Ground state of a quantum graph with one independent loop and six Dirichlet ends

The wires are AB, AC, AD, CE, EF, EG, EH, GI, HJ, HK, IK, BO, BO, CO, GO, IO, KO of length 1. On each, the Hamiltonian is −d²/dx². At an end marked O, ψ = 0. At the vertices A to K, ψ is continuous and its outgoing slopes add up to zero. Bound the lowest level λ₁.

Bounds are rounded outwards (lower ones down, upper ones up), and the tabulated energies are rounded up. Gaps come from the printed bounds.

The total length is 17, and cutting AD, EF or HJ would isolate a part from O, so rearrangement onto an interval with one free end gives λ₁ ≥ π²/1156 ≥ 0.00853.

The torsion function w solves −w″ = 1. Its vertex values, named after the vertices, obey Σ(own − neighbour's)/ℓ = Σℓ/2, summed over a vertex's wires, of lengths ℓ:

6A − 2B − 2C − 2D = 3
−2A + 6B = 3
−2A + 6C − 2E = 3
−2A + 2D = 1
−C + 4E − F − G − H = 2
−2E + 2F = 1
−2E + 6G − 2I = 3
−2E + 6H − 2J − 2K = 3
−2G + 6I − 2K = 3
−2H + 2J = 1
−2H − 2I + 6K = 3

So (A, B, C, D, E, F, G, H, I, J, K) = (2058, 997, 1875, 2369, 2634, 2945, 1670, 2802, 1443, 3113, 1726)/622.

wire | ℓ | w, with x from the first end | maximum | ∫w | ∫w²
AB | 1 | 1029/311 − 375x/311 − x²/2 | 3.309 at A | 2.539 | 6.69
AC | 1 | 1029/311 + 64x/311 − x²/2 | 3.330 at x = 64/311 | 3.245 | 10.54
AD | 1 | 1029/311 + x − x²/2 | 3.809 at D | 3.642 | 13.29
CE | 1 | 1875/622 + 535x/311 − x²/2 | 4.235 at E | 3.708 | 13.87
EF | 1 | 1317/311 + x − x²/2 | 4.735 at F | 4.568 | 20.89
EG | 1 | 1317/311 − 653x/622 − x²/2 | 4.235 at E | 3.543 | 12.76
EH | 1 | 1317/311 + 479x/622 − x²/2 | 4.531 at x = 479/622 | 4.453 | 19.84
GI | 1 | 835/311 + 42x/311 − x²/2 | 2.694 at x = 42/311 | 2.586 | 6.70
HJ | 1 | 1401/311 + x − x²/2 | 5.005 at J | 4.838 | 23.43
HK | 1 | 1401/311 − 765x/622 − x²/2 | 4.505 at H | 3.723 | 14.11
IK | 1 | 1443/622 + 297x/311 − x²/2 | 2.776 at x = 297/311 | 2.631 | 6.94
BO | 1 | 997/622 − 343x/311 − x²/2 | 1.603 at B | 0.885 | 1.00
BO | 1 | 997/622 − 343x/311 − x²/2 | 1.603 at B | 0.885 | 1.00
CO | 1 | 1875/622 − 782x/311 − x²/2 | 3.014 at C | 1.591 | 3.29
GO | 1 | 835/311 − 1359x/622 − x²/2 | 2.685 at G | 1.426 | 2.63
IO | 1 | 1443/622 − 566x/311 − x²/2 | 2.320 at I | 1.243 | 2.00
KO | 1 | 863/311 − 1415x/622 − x²/2 | 2.775 at K | 1.471 | 2.81

For a positive function, the least value of −w″/w is a lower bound (Barta), so λ₁ ≥ 1/max w ≥ 0.1998. As a trial state, w gives λ₁ ≤ ∫w/∫w² ≈ 46.98/161.8, at most 0.2904.

Grounding one more vertex (ψ = 0 there) gives a lowest level of at most λ₂. The new torsion function peaks at 187/41 for A, 4.870 for B, 4 for C, 4.779 for D, 11/4 for E, 3.791 for F, 3.894 for G, 3.273 for H, 45/11 for I, 3.612 for J and 3.720 for K. With E grounded it has A = 9/4, B = 5/4, C = 5/4, D = 11/4, F = 1/2, G = 16/17, H = 30/17, I = 45/34, J = 77/34, K = 26/17 and peaks at D, so Barta gives λ₂ ≥ 0.363.

With more digits, the energy of w is 46.9762/161.775 ≈ 0.29038, and its variance is 17/161.775 − 0.29038² ≈ 0.020764. Temple's bound is 0.29038 − 0.020764/(0.363 − 0.29038), so λ₁ ≥ 0.0044, no better than Barta's 0.1998. Each further step solves −v″ = w and replaces w by v. The table gives its energy and variance, and Temple's bound both with λ₂ ≥ 0.363 and with λ₂ ≥ 0.548, which an exact count of levels proves.

step | upper | variance | lower, with 0.363 | with 0.548 | smaller gap/upper | time so far
1 | 0.29038 | 0.020764 | 0.0044 | 0.2097 | 28% | <1 ms
2 | 0.2809 | 0.00051 | 0.2746 | 0.2789 | 0.71% | 2 ms
3 | 0.28001 | 7.0×10⁻⁵ | 0.27916 | 0.27974 | 0.096% | 4 ms
4 | 0.2798293 | 1.58×10⁻⁵ | 0.279639 | 0.279770 | 0.021% | 7 ms